30 strictly correlated electrons in a three-dimensional harmonic dot

In continuous three-dimensional space, 30 electrons have the angle-averaged density ρ of oscillator orbitals of unit length. By radial nodes and angular momentum, the occupations are 2 in (0, 0), 6 in (0, 1), 10 in (0, 2), 2 in (1, 0) and 10 in (0, 3). Pairs at distance d repel with w = 1/d. V is the least mean repulsion of any plan, a joint distribution of the 30 positions with density ρ.

Bounds on V and on integrals are rounded outwards (lower ones down, upper ones up), and percentages come from the printed numbers unless stated otherwise. The tangent's constant term is rounded down.

For a closed-form bound, project each position stereographically to a unit vector X in four dimensions, with r = 1.6 on the equator. Then 1/d = cc′/|X − X′| for c² = 3.2/(2.56 + r²). By its tangent in |X − X′|² near 1.45², 1/|X − X′| is at least 0.7064 + 0.328 X·X′. The pair sums are squares of Σc and ΣcX less self-terms, and a mean square is at least the squared mean. With ∫ρc ≥ 22.77, ∫ρc² ≤ 17.81 and |∫ρcX| ≥ 0.12, this gives V ≥ ½[0.7064(22.77² − 17.81) + 0.328(0.12² − 17.81)] ≥ 173.

Upper bounds. The mean number N(r) within r is 1, 2, … at r = 0.688, 0.885, 1.02, 1.13, 1.21, 1.29, 1.36, 1.42, 1.48, 1.53, 1.59, 1.64, 1.69, 1.73, 1.78, 1.83, 1.88, 1.93, 1.98, 2.03, 2.08, 2.14, 2.20, 2.26, 2.34, 2.42, 2.52, 2.65, 2.84. Cut ρ into 3000 thin shells of equal weight, deal them into 100 equally likely configurations, optimize each one's angles and rotate it at random. Placing electrons at N(r) = t, 1 + t, 2 + t, … for 0 < t < 1 gives V ≤ 195.787, the zigzag t, 2 − t, 2 + t, 4 − t, 4 + t, … gives 195.712, and annealing the deal gives 195.639 (24 s).

Lower bounds. Suppose w ≥ g = u(r) + u(r′) + Σ_{l≤L} K_l(r, r′) P_l(cos θ) at all radii and mutual angles θ, where each kernel K_l is positive semidefinite. Summed over all pairs and self-pairs, its term is a sum of squared multipole moments, which average at least those of ρ (zero for l > 0). So V ≥ 29∫ρu + ½∬ρρK₀ − ½Σ∫ρK_l(r, r). A semidefinite program finds g in 22 radial splines, and interval arithmetic checks it everywhere, lowering it slightly where needed. Gaps to the best plan are relative to its repulsion:
L | unknowns | V ≥ | gap | time | g at r = r′ = 1.8
0 | 253 | 129.744 | 34% | 6 s | 0.278
1 | 506 | 174.491 | 11% | 13 s | 0.393 + 0.188 cos θ
2 | 759 | 185.753 | 5.1% | 9 s | 0.430 + 0.242 cos θ + 0.090 P₂
3 | 1012 | 191.936 | 1.9% | 14 s | 0.457 + 0.292 cos θ + 0.150 P₂ + 0.064 P₃
4 | 1265 | 194.121 | 0.78% | 14 s | 0.471 + 0.325 cos θ + 0.197 P₂ + 0.104 P₃ + 0.038 P₄
6 | 1771 | 195.444 | 0.10% | 17 s | 0.487 + 0.358 cos θ + 0.243 P₂ + 0.151 P₃ + 0.082 P₄ + 0.037 P₅ + 0.011 P₆
8 | 2277 | 195.485 | 0.079% | 30 s | 0.490 + 0.364 cos θ + 0.252 P₂ + 0.161 P₃ + 0.091 P₄ + 0.045 P₅ + 0.017 P₆ + 0.004 P₇
Terms of g under 0.0005 in size are left out.

So 195.485 ≤ V ≤ 195.639. What follows is uncertified. In the best plan, multipole fluctuations account for 6% of the unrounded gap (l = 2), 3% (l = 3), 4% (l = 4), 6% (l = 5), 2% (l = 6) and 4% (l = 7). The rest is any other l, w − g on the plan's pairs, and discretization.

The bound's derivative approximates the Kantorovich potential v = δV/δρ; a trap −v would balance the repulsion. The last three columns are averages over the best plan, for an electron at r and for the count within r:
r | N(r) | ρ | v − v(3.2) | r² × outward force | distance to nearest neighbour | count's variance
0.39 | 0.21 | 0.79 | 8.93 | 0.18 | 1.2 | 0.2
0.57 | 0.60 | 0.71 | 8.68 | 0.54 | 1.2 | 0.2
1.1 | 3.73 | 0.65 | 7.41 | 3.75 | 1.3 | 0.6
1.4 | 7.65 | 0.66 | 6.39 | 7.34 | 1.2 | 1.7
1.5 | 9.37 | 0.64 | 6.01 | 8.74 | 1.3 | 1.8
1.7 | 13.28 | 0.57 | 5.21 | 11.82 | 1.3 | 3.1
1.9 | 17.44 | 0.45 | 4.38 | 14.86 | 1.3 | 1.6
2 | 19.44 | 0.39 | 3.97 | 16.22 | 1.3 | 5.1
2.2 | 23.01 | 0.26 | 3.18 | 18.77 | 1.4 | 1.8
2.4 | 25.77 | 0.16 | 2.43 | 20.80 | 1.5 | 0.9
3 | 29.47 | 0.020 | 0.523 | 24.66 | 1.8 | 0.4
3.2 | 29.78 | 0.0080 | 0 | 25.39 | 2.0 | 0.2

How closely the rounded series for g follow w at r = r′ = 1.8 (rounded and not yet lowered, they can slightly exceed it):
θ | w | L = 1 | L = 2 | L = 4 | L = 8
15° | 2.128 | 0.575 | 0.745 | 1.072 | 1.292
30° | 1.073 | 0.556 | 0.696 | 0.910 | 0.999
45° | 0.726 | 0.526 | 0.624 | 0.716 | 0.726
60° | 0.556 | 0.487 | 0.540 | 0.552 | 0.554
75° | 0.456 | 0.442 | 0.457 | 0.446 | 0.456
90° | 0.393 | 0.393 | 0.385 | 0.387 | 0.393
105° | 0.350 | 0.344 | 0.331 | 0.349 | 0.350
120° | 0.321 | 0.299 | 0.298 | 0.318 | 0.321
150° | 0.288 | 0.230 | 0.277 | 0.280 | 0.287
180° | 0.278 | 0.205 | 0.278 | 0.277 | 0.276

Each program's dual is a relaxed pair distribution. In any plan 30 + 2⟨Σ_{i<j} P_l(cos θ)⟩ is a mean square, but these distributions need to keep it nonnegative only for l ≤ L:
l | L = 1 | L = 2 | L = 4 | L = 8 | plan
1 | 0.1 | 0.04 | 0.2 | 0.2 | 0.2
2 | −400 | 1.2 | 0.2 | 0.5 | 0.3
3 | 73 | −420 | 1.2 | 0.4 | 0.8
4 | 346 | 306 | 8 | 5 | 6
5 | −23 | 27 | −230 | 11 | 10
6 | −224 | 305 | 226 | 5 | 6